Is there a complete gap above band 6 of a simple cubic lattice with space group P4̄3n?

An atom in the infinite continuum has H = −∇² + V with

V = −3 (cos 2x cos y − cos 2x cos z + cyclic) + 3 (sin 2x sin y sin z + cyclic).

Lengths are in units of a/2π and energies of (2πħ/a)²/2m, for a cube of side a. Reciprocal vectors G = (h, j, l) have integer entries, and |G|² = h² + j² + l². Bound Δ = min E₇(k) − max E₆(k), over the whole Brillouin zone of the primitive cell. “+ cyclic” adds the two images, under x → y → z → x, of all the terms before it in its sum.

Bounds are rounded outwards (lower ones down, upper ones up), and squared distances are rounded up. Percentages and bounds on Δ come from the printed numbers, unless marked “before rounding” or “by slope”.

Term by term V ≥ −(3×6 + 3×3) = −27, and subdividing the cell proves V ≥ v = −12.1. Treated as separate oscillators (uncertified), the wells give Δ ≈ 3.9.

well at (in units of π) | per primitive cell | V | curvatures κ | quanta √(2κ) | lowest level
(0, 1/2, 1) | 6 | −12.0 | 18.0, 18.0, 24.0 | 6.00, 6.00, 6.93 | −2.5
(2/3, 2/3, 2/3) | 8 | −5.8 | 9.74, 9.74, 15.6 | 4.41, 4.41, 5.59 | 1.4

Symmetry and time reversal leave 1/48 of the zone, a tetrahedron with corners Γ = (0, 0, 0), X = (1/2, 0, 0), M = (1/2, 1/2, 0) and R = (1/2, 1/2, 1/2), where |k|² ≤ 3/4. Plane waves up to a cutoff give upper bounds. On the rest H(k) ≥ d(G) = (|G| − |k|max)² − 12.1. If every d exceeds −0.2, subtracting Σ V|G⟩⟨G|V/(d + 0.2) over them (Schur) gives a lower matrix, whose levels below −0.2 are lower bounds at every k. Where a coarse search puts the edges, the two matrices give:

G² up to | waves | least d | E₆ at R | E₇ at R
3 | 27 | (√4 − 0.866)² − 12.1 ≈ −10.8 | ≤ 0.47, no lower bound | ≤ 0.49, no lower bound
6 | 81 | (√8 − 0.866)² − 12.1 ≈ −8.2 | ≤ −1.95, no lower bound | ≤ −0.03, no lower bound
10 | 147 | (√11 − 0.866)² − 12.1 ≈ −6.1 | ≤ −2.76, no lower bound | ≤ −0.40, no lower bound
16 | 257 | (√17 − 0.866)² − 12.1 ≈ −1.5 | ≤ −3.32, no lower bound | ≤ −0.62, no lower bound
22 | 461 | (√24 − 0.866)² − 12.1 ≈ 4.2 | [−3.75, −3.58] | [−0.774, −0.678]

With 461 waves, the symmetry points and corners show that Δ ≤ −0.67 + 3.72 = 3.05:

k | levels for V = 0 | lower bands, roughly | E₆ | E₇
Γ | 0, 1 (×6) | −3.7, −3.6, −3.6, −3.6, −3.6 | [−3.72, −3.57] | [−0.47, −0.36]
X | 1/4 (×2), 5/4 (×8) | −3.7, −3.7, −3.6, −3.6, −3.6 | [−3.73, −3.57] | [−0.56, −0.44]
M | 1/2 (×4), 3/2 (×8) | −3.6, −3.6, −3.6, −3.6, −3.6 | [−3.74, −3.56] | [−0.66, −0.56]
R | 3/4 (×8) | −3.6, −3.6, −3.6, −3.6, −3.6 | [−3.75, −3.58] | [−0.78, −0.67]

In between, use that H(k) − |k|² is affine in k. Cut the domain into eight cells and freeze the six lowest states of each centre. Their top Ritz value is at least E₆ and convex in k, so the corners prove E₆ ≤ −3.50:

corners (worst 6 cells) | top Ritz value there
(1/4, 1/4, 1/4), (1/2, 1/4, 1/4), M, (1/2, 1/2, 1/4) | −3.52, −3.55, −3.50, −3.55
(1/4, 0, 0), X, (1/4, 1/4, 0), (1/4, 1/4, 1/4) | −3.55, −3.51, −3.55, −3.52
(1/4, 1/4, 0), (1/2, 1/4, 0), M, (1/4, 1/4, 1/4) | −3.55, −3.54, −3.51, −3.52
(1/4, 1/4, 0), X, (1/2, 1/4, 0), (1/4, 1/4, 1/4) | −3.55, −3.51, −3.54, −3.52
(1/4, 1/4, 1/4), (1/2, 1/4, 0), M, (1/2, 1/4, 1/4) | −3.52, −3.54, −3.51, −3.55
(1/4, 1/4, 1/4), X, (1/2, 1/4, 0), (1/2, 1/4, 1/4) | −3.52, −3.51, −3.54, −3.55

For E₇, cut the domain afresh, and in each cell add to the lower matrix a large multiple of the projector on the centre's six lowest states. That has rank six, so the least eigenvalue μ is still at most E₇. For any point c, μ − |k − c|² is concave in k, so its least value at the corners bounds the whole cell. With rounded entries this gives E₇ ≥ −0.79:

corners (worst 6 cells) | μ there | c | squared distance to c | least difference
(7/16, 7/16, 7/16), (1/2, 3/8, 3/8), (1/2, 1/2, 3/8), R | −0.77, −0.76, −0.77, −0.78 | (0.5, 0.48, 0.48) | 0.01, 0.03, 0.02, 0.01 | −0.79
(3/8, 3/8, 3/8), (1/2, 3/8, 3/8), (1/2, 1/2, 1/4), (1/2, 1/2, 3/8) | −0.75, −0.76, −0.74, −0.77 | (0.48, 0.48, 0.38) | 0.03, 0.02, 0.02, 0.01 | −0.78
(3/8, 3/8, 3/8), (1/2, 3/8, 3/8), (1/2, 1/2, 3/8), (7/16, 7/16, 7/16) | −0.75, −0.76, −0.77, −0.77 | (0.47, 0.47, 0.41) | 0.02, 0.02, 0.01, 0.01 | −0.78
Γ, X, M, (1/4, 1/4, 1/4) | −0.55, −0.59, −0.71, −0.67 | (0.33, 0.33, 0) | 0.22, 0.14, 0.06, 0.08 | −0.77
(1/4, 1/4, 1/4), (1/2, 1/4, 1/4), (1/2, 1/2, 1/4), (3/8, 3/8, 3/8) | −0.66, −0.69, −0.74, −0.75 | (0.42, 0.42, 0.33) | 0.07, 0.05, 0.02, 0.01 | −0.76
(3/8, 3/8, 3/8), (1/2, 1/4, 1/4), (1/2, 1/2, 1/4), (1/2, 3/8, 3/8) | −0.75, −0.69, −0.74, −0.75 | (0.44, 0.42, 0.33) | 0.01, 0.04, 0.02, 0.01 | −0.76

Conversely, E₆ ≥ −3.72 at Γ and E₇ ≤ −0.678 at R, so Δ ≤ 3.042. The slack is the distance to that, as a share of its size. Now bisect the worst cell repeatedly, each half keeping its parent's bound if that is better. Here the corner values and distances aren't rounded. For comparison, the last column uses only that √(E + 12.1) has slope at most 1 in k, with at least as many cells.

cells | max E₆ ≤ | min E₇ ≥ | Δ ≥ | slack | time | Δ ≥, by slope
1 + 1 | −3.34 | −0.92 | 2.42 | 20% | 0.9 s | −2.96
8 + 8 | −3.50 | −0.78 | 2.72 | 11% | 8.8 s | −0.11

So 2.72 ≤ Δ ≤ 3.042, and the gap is complete. Before rounding, the cutoff's uncertainty in the two levels behind the upper bound makes up 76% of this interval. The cells that could still hold the edges are too spread out to locate them.

The same proof at other depths gives:

V scaled by | max E₆ | min E₇ | Δ
0.25 | [0.84, 0.85] | [0.65, 0.66] | [−0.20, −0.18]
0.5 | [−0.42, −0.32] | [0.35, 0.39] | [0.67, 0.81]
0.75 | [−1.90, −1.84] | [−0.09, −0.06] | [1.75, 1.84]
1 | [−3.72, −3.50] | [−0.78, −0.678] | [2.72, 3.042]

The gap opens between 0.25 and 0.5 times this depth.